Seven quantum particles joined as a network of 8 bonds: bounds from springs

Seven distinguishable particles of mass 1 move in the three-dimensional continuum at zero total momentum. They are bonded along 15, 23, 25, 26, 34, 37, 45, 67, and H = Σpᵢ²/2mᵢ + Σ_bonds v(r), with ħ = 1. Bound the ground-state energy E for v = ln r and v = r⁴.

Bounds are rounded outwards (lower ones down, upper ones up), and the constants in their formulas in the safe direction. Percentages come from the printed numbers.

If the kinetic energy is at least Σap², with each p conjugate to its bond, then E is at least the sum of the lowest levels e(a) of ap² + v. The naive split divides each particle's 1/2m equally among its bonds. Any springs kr²/2 on the bonds give a split that wastes nothing: if their ground state has ⟨r²⟩ = (3/2)D on a bond, then a = kD²/2 and p = Σₗ⟨rₗ·r⟩pₗ/⟨r²⟩ (optimized Hall–Post). In the tables D, a and e are rounded down in turn, and sums count each bond of a row. For k = 1 the normal modes' z = ω² solve (z − 3)(z² − 5z + 5)(z³ − 8z² + 16z − 7) = 0, and are 0.609, 1.38, 2.23, 3, 3.62, 5.16, so Σω = ΣD ≈ 9.355.
bonds | naive a | D | a
15 | 1/2 + 1/6 = 2/3 | 1.32494 | 0.87773
23 | 1/6 + 1/6 = 1/3 | 1.06658 | 0.56879
25 | 1/6 + 1/6 = 1/3 | 1.12117 | 0.62851
26 | 1/6 + 1/4 = 5/12 | 1.16012 | 0.67293
34 | 1/6 + 1/4 = 5/12 | 1.16012 | 0.67293
37 | 1/6 + 1/4 = 5/12 | 1.16200 | 0.67512
45 | 1/4 + 1/6 = 5/12 | 1.16200 | 0.67512
67 | 1/4 + 1/4 = 1/2 | 1.19775 | 0.71730

For v = ln r, scaling gives e(a) ≥ 1.04433 + (ln a)/2. The best springs obey k ∝ 1/D, solved by iteration (0.06 s) and rounded.
bond | naive e | e at k = 1 | tuned k | D | a | e
15 | 0.8415 | 0.97912 | 0.69 | 1.58016 | 0.86143 | 0.96974
23 | 0.4950 | 0.76220 | 1 | 1.09120 | 0.59535 | 0.78502
25 | 0.4950 | 0.81212 | 0.93 | 1.17169 | 0.63837 | 0.81991
26 | 0.6065 | 0.84627 | 0.89 | 1.22667 | 0.66960 | 0.84379
34 | 0.6065 | 0.84627 | 0.89 | 1.22397 | 0.66665 | 0.84158
37 | 0.6065 | 0.84789 | 0.89 | 1.22952 | 0.67271 | 0.84610
45 | 0.6065 | 0.84789 | 0.88 | 1.23654 | 0.67277 | 0.84615
67 | 0.6977 | 0.87819 | 0.85 | 1.28796 | 0.70500 | 0.86955
Summing over bonds gives E ≥ 4.9552 (naive), 6.81995 (k = 1) and 6.82184 (tuned k). Parabolas α + 0.373 kr²/2 that touch v lie above it, so envelope theory gives Σα + (3/2)Σω ≤ 0.4866 + 13.0943 × √0.373, and E ≤ 8.4838. A Gaussian with variances sD has ⟨H⟩ ≤ 3.2736/s + 4 ln s + 3.8094, so E ≤ 7.0078 at s = 0.818. Write it as exp(−ρ²/4s). Any function of this hyperradius ρ sees at most −0.72747∇² + 8 ln ρ − 7.5257 in 18 dimensions, the operator that reproduces those terms, so E ≤ 6.9710.
Thus 6.82184 ≤ E ≤ 6.9710. Relative to ⟨T⟩ = 4, the three splits fall short by 50%, 3.8% and 3.7%, and the envelope misses by 38%. Tuning the springs closes 1% of the gap left at k = 1.

For v = r⁴, scaling gives e(a) ≥ 3.79967 a^(2/3). The best springs obey k ∝ D, solved by iteration (0.07 s) and rounded.
bond | naive e | e at k = 1 | tuned k | D | a | e
15 | 2.899 | 3.4832 | 1 | 1.32953 | 0.88382 | 3.4993
23 | 1.826 | 2.6084 | 0.86 | 1.13625 | 0.55515 | 2.5665
25 | 1.826 | 2.7879 | 0.89 | 1.18421 | 0.62404 | 2.7747
26 | 2.119 | 2.9178 | 0.91 | 1.21699 | 0.67388 | 2.9205
34 | 2.119 | 2.9178 | 0.92 | 1.21457 | 0.67858 | 2.9341
37 | 2.119 | 2.9241 | 0.91 | 1.21820 | 0.67522 | 2.9244
45 | 2.119 | 2.9241 | 0.91 | 1.21773 | 0.67470 | 2.9229
67 | 2.393 | 3.0447 | 0.94 | 1.24208 | 0.72509 | 3.0667
Summing over bonds gives E ≥ 17.420 (naive), 23.6080 (k = 1) and 23.6091 (tuned k). Parabolas α + 3.99 kr²/2 that touch v lie below it, so envelope theory gives Σα + (3/2)Σω ≥ −6.713 + 13.454 × √3.99, and E ≥ 20.161. A Gaussian with variances sD has ⟨H⟩ ≤ 3.3637/s + 178.91 s², so E ≤ 23.907 at s = 0.211. Functions of its hyperradius see at most −0.74749∇² + 0.49698 ρ⁴ in 18 dimensions, so E ≤ 23.829.
Thus 23.6091 ≤ E ≤ 23.829. Relative to the best upper bound, the three splits fall short by 27%, 0.93% and 0.92%, and the envelope misses by 15%. Tuning the springs closes under 1% of the gap left at k = 1.